A quantum dot of six unit cubes in two layers

Layer 1:
· A ·
B C ·

Layer 2:
· D ·
· E F

Layers are stacked along z, with x to the right and y up the page. Bound the lowest eigenvalue λ of the continuum −∇² in the union of A to F, with ψ = 0 on its surface. How much does λ rise when one cube is removed?

Bounds, including those on each rise, are rounded outwards (lower ones down, upper ones up). Gaps and rises come from the printed bounds.

Enlarging the dot lowers λ, so the enclosing 3×2×2 box gives λ ≥ π²(1/9 + 1/4 + 1/4) ≥ 6.031. The ball of the same volume 6, with a radius just under 1.1273, lies lower too (Faber–Krahn), so λ ≥ π²/1.1273² ≥ 7.766. Along a wall-to-wall chord of length ℓ, the kinetic energy is at least π²/ℓ² per unit probability. Summed over the axis-parallel chords through a point, 1/ℓ² is 1/4 + 1/4 + 1/4 = 3/4 in C and E; 1/4 + 1/4 + 1 = 3/2 in A and D; 1/4 + 1 + 1 = 9/4 in B and F. So λ ≥ 3π²/4 ≥ 7.402.

A plane section, which costs at least its own lowest level (certified separately), can replace two of the chords. Each cube then pays for its section and for the chord normal to it.

normal | sections and their lower bounds | a cheapest cube | λ ≥
x | ACDE 4.93; B, F 19.73 | C: 4.93 + π²/4 | 7.39
y | BCEF 8.58; AD 12.33 | C: 8.58 + π²/4 | 11.04
z | ABC, DEF 9.58 | A: 9.58 + π²/4 | 12.04

The inscribed 1×2×2 box ACDE gives λ ≤ 3π²/2 ≤ 14.81. A better trial state mixes the normalized ground states of three boxes, each extended by zero: u₁ on ACDE (1×2×2, level 14.81), u₂ on BC (2×1×1, level 22.21) and u₃ on EF (2×1×1, level 22.21). Where they overlap, (∫uᵢuⱼ, ∫∇uᵢ·∇uⱼ) is (0.216, 1.61) for u₁u₂ and u₁u₃. These are rounded to the safe side, and ψ = 5u₁ + u₂ + u₃ has ∫ψ² ≥ 31.32 and ∫|∇ψ|² ≤ 446.87, so λ ≤ 14.27.

Hersch's method gives each shared face its own number p, and adds p∫ψ² over that face to the energy on one side and −p∫ψ² on the other, which changes nothing in total. Each cube then separates into intervals with these Robin coefficients at their ends (∞ at walls), and λ is at least the lowest cube's level. The table gives each interval's two coefficients and its ground state, with rounded constants and coordinates measured within the cube, and adds up the exact levels, each rounded down.

cube | x ends: ground state | y | z | level ≥
A | (∞, ∞): sin(πx) | (−1, ∞): (1−y) | (∞, 0): sin(πz/2) | 9.86 + 2.46 = 12.32
B | (∞, −2.7): sinh(2.67x) | (∞, ∞): sin(πy) | (∞, ∞): sin(πz) | −7.16 + 9.86 + 9.86 = 12.56
C | (2.7, ∞): sin(2.41(1−x)) | (∞, 1): sin(2.03y) | (∞, 0): sin(πz/2) | 5.81 + 4.11 + 2.46 = 12.38
D | (∞, ∞): sin(πx) | (−1, ∞): (1−y) | (0, ∞): cos(πz/2) | 9.86 + 2.46 = 12.32
E | (∞, 2.7): sin(2.41x) | (∞, 1): sin(2.03y) | (0, ∞): cos(πz/2) | 5.81 + 4.11 + 2.46 = 12.38
F | (−2.7, ∞): sinh(2.67(1−x)) | (∞, ∞): sin(πy) | (∞, ∞): sin(πz) | −7.16 + 9.86 + 9.86 = 12.56

Hence λ ≥ 12.32, set by A and D, which beats the planes' 12.04. Subdividing tightens this. Each row below uses the optimal p on its grid for the lower bound, and Rayleigh–Ritz with piecewise triquadratic functions for the upper one. Graded parts grow as 1:3:5 from both ends.

parts per side | numbers p | functions | lower | upper | gap/upper | time
1 | 6 | 13 | 12.39 | 13.88 | 11% | 7 ms
2 equal | 96 | 219 | 12.80 | 13.64 | 6.2% | 20 ms
4 equal | 960 | 2359 | 13.13 | 13.53 | 3.0% | 0.1 s
4 graded | 960 | 2359 | 13.24 | 13.50 | 1.9% | 0.1 s
6 graded | 3456 | 8723 | 13.34 | 13.48 | 1.0% | 1.0 s

Removing a cube can only raise λ. The same method encloses the new level, here for three of the cubes, beside the (uncertified) probability that it held before. Rises are measured from [13.34, 13.48].

removed | probability | lower | upper | rise
A | 17% | 16.34 | 16.77 | 21% to 26%
B | 1.9% | 13.91 | 14.08 | 3.1% to 5.6%
C, which cuts off B | 31% | 18.19 | 18.51 | 34% to 39%